A stack of five layers of electrons and holes

Fermions with the Coulomb interaction fill parallel planes, each with density 1/(πr_s²) and a neutralizing background in that plane, with no tunnelling. In Hartree units, we bound the ground-state energy per particle, ε, for d = 4, 10 and 20.

Layer | Height z | Charge | r_s | Flavours | Principal masses
1 | 0 | −1 | 10 | 4 | 1
2 | d | 1 | 15 | 2 | 1, 2
3 | 2d | 1 | 8 | 6 | 5
4 | 3d | −1 | 15 | 4 | 5, 45
5 | 4d | −1 | 20 | 4 | 1, 2

Bounds on ε are rounded outwards (lower ones down, upper ones up). Gaps and the trial's gain come from the printed numbers.

A layer with ν flavours has kinetic energy at least t = 1/(ν m r_s²), and its Fermi sea has the exchange energy −8/(3π√ν r_s), with m the masses' geometric mean and exchange reduced by the ellipse. From above, each layer is independently a sea, a polarized sea or a crystal (a polarized determinant of Gaussians on a triangular lattice). Let x be its share of the particles.

Layer | Share x | t | Exchange | Best state | Kinetic | Potential
1 | 144/533 | 0.00250 | −0.0424 | crystal | 0.01731 | −0.09742
2 | 64/533 | 0.00157 | −0.0397 | crystal | 0.00789 | −0.06753
3 | 225/533 | 0.000521 | −0.0433 | crystal | 0.01024 | −0.13011
4 | 64/533 | 0.0000741 | −0.0263 | crystal | 0.00259 | −0.07110
5 | 36/533 | 0.000442 | −0.0211 | crystal | 0.00444 | −0.05065
So Σxt = 0.00112 and ε ≤ −0.0907.

From below (Onsager, Lieb–Narnhofer), smear each charge of layer i, and its background, over a ball of radius Rᵢ, and let zᵢⱼ be the layers' distances. By Newton's theorem that can only lower repulsion, and leaves attraction alone if Rᵢ + Rⱼ ≤ zᵢⱼ. The smeared energy is positive, once the self-energies 3x/(5R) are added. A sheet's potential is −2πn|z|, so unsmearing the backgrounds costs xᵢ⟨|zᵢⱼ + h − h′| − zᵢⱼ⟩/r_s,j² for each ordered pair of layers, h and h′ being heights in their balls. Within a layer that's 18xR/(35r_s²). For hollow shells 3/5 and 18/35 become 1/2 and 2/3.

d = 4 | 1 | 2 | 3 | 4 | 5
R | 2.38 | 1.62 | 2.55 | 1.45 | 5.45
R/r_s | 0.24 | 0.11 | 0.32 | 0.097 | 0.27
self-energy | 0.06811 | 0.04447 | 0.09933 | 0.04969 | 0.00744
own background | 0.00331 | 0.00044 | 0.00865 | 0.00040 | 0.00047
Opposite charges about touch for 1–2 (2.38 + 1.62 ≤ 4), 3–4 (2.55 + 1.45 ≤ 4) and 3–5 (2.55 + 5.45 ≤ 8). The overlap 4–5 (1.45 + 5.45 > 4) costs 0.00004. The remaining overlap 2–3 costs less than 0.00001. So ε ≥ 0.00112 − 0.26904 − 0.01327 − 0.00005, which certifies −0.2813.

d = 10 | 1 | 2 | 3 | 4 | 5
R | 5.7 | 4.3 | 5.9 | 4.1 | 14.1
R/r_s | 0.57 | 0.29 | 0.74 | 0.27 | 0.71
self-energy | 0.02844 | 0.01675 | 0.04293 | 0.01757 | 0.00287
own background | 0.00792 | 0.00118 | 0.02001 | 0.00113 | 0.00122
Opposite charges about touch for 1–2 (5.7 + 4.3 ≤ 10), 3–4 (5.9 + 4.1 ≤ 10) and 3–5 (5.9 + 14.1 ≤ 20). The overlap 4–5 (4.1 + 14.1 > 10) costs 0.00015. The remaining overlap 2–3 costs less than 0.00001. So ε ≥ 0.00112 − 0.10856 − 0.03146 − 0.00016, which certifies −0.1391.

d = 20 | 1 | 2 | 3 | 4 | 5
R | 9.6 | 10.4 | 8.3 | 11.7 | 19.6
R/r_s | 0.96 | 0.69 | 1.0 | 0.78 | 0.98
self-energy | 0.01689 | 0.00693 | 0.03052 | 0.00616 | 0.00207
own background | 0.01334 | 0.00285 | 0.02816 | 0.00321 | 0.00170
Opposite charges about touch for 1–2 (9.6 + 10.4 ≤ 20) and 3–4 (8.3 + 11.7 ≤ 20). The overlap 4–5 (11.7 + 19.6 > 20) costs 0.00006. So ε ≥ 0.00112 − 0.06257 − 0.04926 − 0.00006, which certifies −0.1108.

ε ≥ | d = 4 | d = 10 | d = 20
equal shells | −0.2630 (R = 2) | −0.1340 (R = 5) | −0.1174 (R = 8.4)
unequal shells | −0.2405 | −0.1303 | −0.1137
unequal balls | −0.2813 | −0.1391 | −0.1108
best gap/0.0918, the trial's gain over Σxt | 163% | 43% | 22%